Three lower bounds compared for a cosh-type well in four-dimensional hyperbolic space

(a) A particle in four-dimensional hyperbolic space of curvature −1 has H = −∇² + V with V = 2 cosh⁴r + (1/2) cosh²r (ħ²/2m = 1), where r is the distance from a fixed point. E₀ is its lowest energy. Bound E₀ by a solvable potential, by a factorization and by Temple's inequality.
(b) As in (a), with V = 2 cosh⁴r + cosh²r.

Bounds are rounded outwards (lower ones down, upper ones up), and energy variances are rounded up. Gaps, percentages and ratios of misses come from the rounded numbers as printed.

(a) The ground state has no node, so work among radial states. Here ∇²ψ = ψ″ + 3ψ′ coth r, with weight sinh³r. Put y = sech²r ∈ (0, 1], so that y′ = −2y tanh r, tanh²r = 1 − y and V = 2/y² + 1/(2y).

The Pöschl–Teller potential V₀ = −20y has levels eₙ = 9/4 − (5/2 − 2n)² for n < 5/4, and a continuum from 9/4. Since
  y²(V − V₀ − 147/8) = 2 + y/2 − 147y²/8 + 20y³ = (y − 3/5)²(11/2 + 20y) + (1/8)(y − 2/5)² ≥ 0
min–max gives E₀ ≥ −4 + 147/8 = 115/8.

For real W(r), integrating ‖ψ′ + Wψ‖² by parts gives H = A†A + U, with A = d/dr + W and U = V + div W − W², where div W = W′ + 3W coth r. As A†A ≥ 0, E₀ ≥ inf U, and a number lies under U if the difference can be written with no negative term. With W = (a/y + b) tanh r, U = (2 − a²)/y² + (a² − 2ab + 5a + 1/2)/y + 2ab − b² − a + 3b + (b² + b)y, and inf U is largest near a = 1.41 and b = 2.34. For W = (7/(5y) + 23/10) tanh r,
  div W = 7/y + 11/2 + 23y/10 and W² = 49/(25y²) + 112/(25y) − 23/20 − 529y/100
  U = 1/(25y²) + 151/(50y) + 133/20 + 759y/100
  y²(U − 65/4) = 1/25 + 151y/50 − 48y²/5 + 759y³/100 = (759/100)y(y − 160/253)² + (1/25 − 197y/12650) ≥ 0
so E₀ ≥ 65/4 = 16.25.

Let E₁ be the next level in this sector. The Pöschl–Teller potential V₀ = −56y has levels eₙ = 9/4 − (11/2 − 2n)² for n < 11/4, and a continuum from 9/4. Since
  y²(V − V₀ − 36) = 2 + y/2 − 36y² + 56y³ = (y − 5/12)²(23/3 + 56y) + 3(y − 17/36)² ≥ 0
min–max gives E₁ ≥ −10 + 36 = 26. If E₁ ≥ ρ, then (H − E₀)(H − ρ) ≥ 0, so a state of mean energy η < ρ and variance σ² gives Temple's bounds η − σ²/(ρ − η) ≤ E₀ ≤ η.

For ψ = φ = (sech r)^(13/2), (H + 91/4)ψ = (2/y² + 1/(2y) + 195y/4)φ. Averaging over the normalized φ², ⟨yⁿ⁺¹⟩/⟨yⁿ⟩ = (n + 5)/(n + 7), so ⟨1/y⁴⟩ = 15, ⟨1/y³⟩ = 5, ⟨1/y²⟩ = 5/2, ⟨1/y⟩ = 3/2, ⟨y⟩ = 5/7 and ⟨y²⟩ = 15/28. Then
  (ψ, (H + 91/4)ψ) = ⟨2/y² + 1/(2y) + 195y/4⟩ = 5 + 3/4 + 975/28 = 284/7
  ‖(H + 91/4)ψ‖² = ⟨4/y⁴ + 2/y³ + 1/(4y²) + 195/y + 195/4 + 38025y²/16⟩ = 60 + 10 + 5/8 + 585/2 + 195/4 + 570375/448 = 754895/448
so η = −91/4 + 284/7 = 499/28 and σ² = 754895/448 − (284/7)² < 39. Thus E₀ ≥ 499/28 − 39/(26 − 499/28) = 83695/6412 > 13.05.

So 16.25 ≤ E₀ ≤ 17.83, a gap of 11% of the zero-point energy (14.3). Numerically (uncertified) E₀ ≈ 16.752. On the same scale the lower bounds 14.37, 16.25 and 13.05 miss it by 17%, 3.5% and 26%, and the upper by 7.5%. Here the factorization comes 2.382/0.502 ≈ 4.7 times closer than the solvable potential.

(b) Put y = sech²r ∈ (0, 1], so that y′ = −2y tanh r, tanh²r = 1 − y and V = 2/y² + 1/y.

The Pöschl–Teller potential V₀ = −20y has levels eₙ = 9/4 − (5/2 − 2n)² for n < 5/4, and a continuum from 9/4. Since
  y²(V − V₀ − 115/6) = 2 + y − 115y²/6 + 20y³ = (y − 3/5)²(17/6 + 20y) + 2(y − 7/10)² ≥ 0
min–max gives E₀ ≥ −4 + 115/6 = 91/6.

With W = (a/y + b) tanh r, U = (2 − a²)/y² + (a² − 2ab + 5a + 1)/y + 2ab − b² − a + 3b + (b² + b)y, and inf U is largest near a = 1.41 and b = 2.43. For W = (7/(5y) + 12/5) tanh r,
  div W = 7/y + 29/5 + 12y/5 and W² = 49/(25y²) + 119/(25y) − 24/25 − 144y/25
  U = 1/(25y²) + 81/(25y) + 169/25 + 204y/25
  y²(U − 171/10) = 1/25 + 81y/25 − 517y²/50 + 204y³/25 = (204/25)y(y − 517/816)² + (1/25 − 581y/16320) ≥ 0
so E₀ ≥ 171/10 = 17.1.

The Pöschl–Teller potential V₀ = −56y has levels eₙ = 9/4 − (11/2 − 2n)² for n < 11/4, and a continuum from 9/4. Since
  y²(V − V₀ − 37) = 2 + y − 37y² + 56y³ = (y − 5/12)²(17/3 + 56y) + 4(y − 1/2)² + 7/432 ≥ 0
min–max gives E₁ ≥ −10 + 37 = 27.

For ψ = φ = (sech r)^(13/2), (H + 91/4)ψ = (2/y² + 1/y + 195y/4)φ. Averaging over the normalized φ², ⟨yⁿ⁺¹⟩/⟨yⁿ⟩ = (n + 5)/(n + 7), so ⟨1/y⁴⟩ = 15, ⟨1/y³⟩ = 5, ⟨1/y²⟩ = 5/2, ⟨1/y⟩ = 3/2, ⟨y⟩ = 5/7 and ⟨y²⟩ = 15/28. Then
  (ψ, (H + 91/4)ψ) = ⟨2/y² + 1/y + 195y/4⟩ = 5 + 3/2 + 975/28 = 1157/28
  ‖(H + 91/4)ψ‖² = ⟨4/y⁴ + 4/y³ + 1/y² + 195/y + 195/2 + 38025y²/16⟩ = 60 + 20 + 5/2 + 585/2 + 195/2 + 570375/448 = 782055/448
so η = −91/4 + 1157/28 = 130/7 and σ² = 782055/448 − (1157/28)² < 38.2. Thus E₀ ≥ 130/7 − 38.2/(27 − 130/7) = 28991/2065 > 14.03.

So 17.10 ≤ E₀ ≤ 18.58, a gap of 10% of the zero-point energy (14.6). Numerically (uncertified) E₀ ≈ 17.585. On the same scale the lower bounds 15.16, 17.10 and 14.03 miss it by 17%, 3.3% and 24%, and the upper by 6.8%. Here the factorization comes 2.425/0.485 = 5.0 times closer than the solvable potential.